Heat-bath dynamics of sequences of 4 letters with forbidden neighbours

Each site of an infinite chain holds one of a, b, c, d. There may be no string cc, dc or dd. All allowed configurations have equal weight. At rate 1 each site is redrawn given all the others. Bound the generator's gap Δ in equilibrium.

All bounds are rounded outwards (lower ones down, upper ones up). The percentage width comes from the printed bounds, as does the percentage after “at least”, which is rounded down.

Minus the generator is H = Σhᵢ, with projectors hᵢ = 1 − (conditional average over site i). In each context, with a dot for that site, the odds of a:b:c:d are
1:1:1:1 in a·a a·b b·a b·b
1:1:0:0 in a·c b·c c·c c·d d·a d·b d·c d·d
1:1:1:0 in a·d b·d
1:1:0:1 in c·a c·b
The moves connect all fillings of 2 or more sites, so only constants are invariant.

Path coupling gives Δ ≥ κ if a one-site difference between two copies always heals faster, by κ, than it spreads. The same update rule extends to forbidden configurations, so the copies may pass through those. The difference heals at rate 1, and spreads at the total variation by which it shifts a neighbour's law. When the site beyond is a, b, c, d, that is:
difference | left | right | worst total
a/b | 0, 0, 0, 0 | 0, 0, 0, 0 | 0
a/c | 1/2, 1/2, 1/3, 0 | 1/4, 1/4, 0, 1/3 | 5/6
a/d | 1/4, 1/4, 1/3, 0 | 1/2, 1/2, 0, 1/3 | 5/6
b/c | 1/2, 1/2, 1/3, 0 | 1/4, 1/4, 0, 1/3 | 5/6
b/d | 1/4, 1/4, 1/3, 0 | 1/2, 1/2, 0, 1/3 | 5/6
c/d | 1/3, 1/3, 0, 0 | 1/3, 1/3, 0, 0 | 2/3
So κ = 1 − 5/6 = 1/6.

H² is H plus anticommutators, and only nearby ones can be negative. They obey {hᵢ,hⱼ} ≥ −c(hᵢ + hⱼ), with c the largest canonical correlation below 1 between the two sites, given the rest. The leading cases, one for each nonzero value:
context | joint weights | c²
a··a | [[1,1,1,1], [1,1,1,1], [1,1,0,1], [1,1,0,0]] | 144x² − 28x + 1 = 0, x = (7 + √13)/72
a··d | [[1,1,1,0], [1,1,1,0], [1,1,0,0], [1,1,0,0]] | 1/6
c··d | [[1,1,1,0], [1,1,1,0], [0,0,0,0], [1,1,0,0]] | 1/9
So c ≤ 0.409: H² ≥ (1 − 2c)H gives Δ ≥ 0.182.

The transfer matrix on a, b, c, d is [[1,1,1,1], [1,1,1,1], [1,1,0,1], [1,1,0,0]]. From x(x³ − 2x² − 4x − 2) = 0 its top eigenvalue is 3.365, with left vector (1, 1, 0.5943, 0.7709) and right (1, 1, 0.7709, 0.5943). Unrounded, these give P(aa) = 0.102, P(ab) = 0.102, P(ac) = 0.0786, P(ad) = 0.0606, P(ba) = 0.102, P(bb) = 0.102, P(bc) = 0.0786, P(bd) = 0.0606, P(ca) = 0.0606, P(cb) = 0.0606, P(cd) = 0.0360, P(da) = 0.0786, P(db) = 0.0786, which add up to 1 before rounding.

Upper bounds. A test function Σₓe^(ikx)uₓ gives Δ ≤ f/S, its Dirichlet form over its variance, per site. Below, [w] is 1 where the string w occurs and 0 elsewhere. For u = [c] at k = π, f sums probability × rate × |change|² over one direction of each move that contributes: (c→a)a 0.06056 × 1/4 × 1; (c→a)b 0.06056 × 1/4 × 1; (c→a)d 0.03599 × 1/3 × 1; (c→b)a 0.06056 × 1/4 × 1; (c→b)b 0.06056 × 1/4 × 1; (c→b)d 0.03599 × 1/3 × 1; a(d→c) 0.06056 × 1/4 × 1; b(d→c) 0.06056 × 1/4 × 1. S is the Fourier sum of the covariances at all distances, and both come from unrounded values. The best few distinct bounds from each length of string, with k the best multiple of π/2 or π/3 for each u:
u | mean | covariance at distance 0, 1, … | k | S | f | Δ ≤
[a] | 0.343 | 0.225, −0.0157, 0.00354 | π | 0.2651 | 0.2137 | 0.807
[c] | 0.157 | 0.132, −0.0247, 0.00306 | π | 0.18725 | 0.11483 | 0.614
[a] − [c] | 0.186 | 0.465, −0.0717, 0.0137 | π | 0.640 | 0.413 | 0.646
[c] − [d] | 0 | 0.314, −0.0360, −0.00189 | π | 0.3745 | 0.2902 | 0.775
[ac] | 0.0786 | 0.0724, −0.00617, 0.000766 | π | 0.0861 | 0.0967 | 1.13
[ad] | 0.0606 | 0.0569, −0.00367, 0.00168 | π | 0.0688 | 0.0817 | 1.19
Optimizing u on 2, 3, 4, 5 sites (9, 31, 104, 350 parameters, 0.4 s) gives Δ ≤ 0.452, 0.44144, 0.44142, 0.44142 at k = π.

Lower bounds. Let εₘ be the least nonzero level of m consecutive terms with the worst fixed boundary. Terms more than 1 apart commute, so their products are ≥ 0, and ‖h‖ ≤ 1. Squaring the block and adding its translates, as Knabe did, then gives Δ ≥ (mεₘ − 1)/(m − 1). Gosset and Mozgunov's weights j(m + 1 − j) on the terms give (25/21)(ε₄ − 1/5) at m = 4. A semidefinite program also finds a γ for which H² − γH splits into positive m-term pieces and positive distant products, so Δ ≥ γ.
m | largest matrix | εₘ ≥ | that boundary | Knabe | Gosset–Mozgunov | unknowns in the program | γ | seconds
2 | 13 | 0.5917 | a…d | 0.1834 | 0.1834 | 44 | 0.293 | 0.06
3 | 44 | 0.4903 | c…d | 0.235 | 0.264 | 668 | 0.4329 | 0.3
4 | 148 | 0.4731 | c…d | 0.297 | 0.325 | 8153 | 0.44126 | 99

So 0.44126 ≤ Δ ≤ 0.44142, a width of 0.036% of the upper bound. The level ε₄ exceeds Δ by at least 7.1%.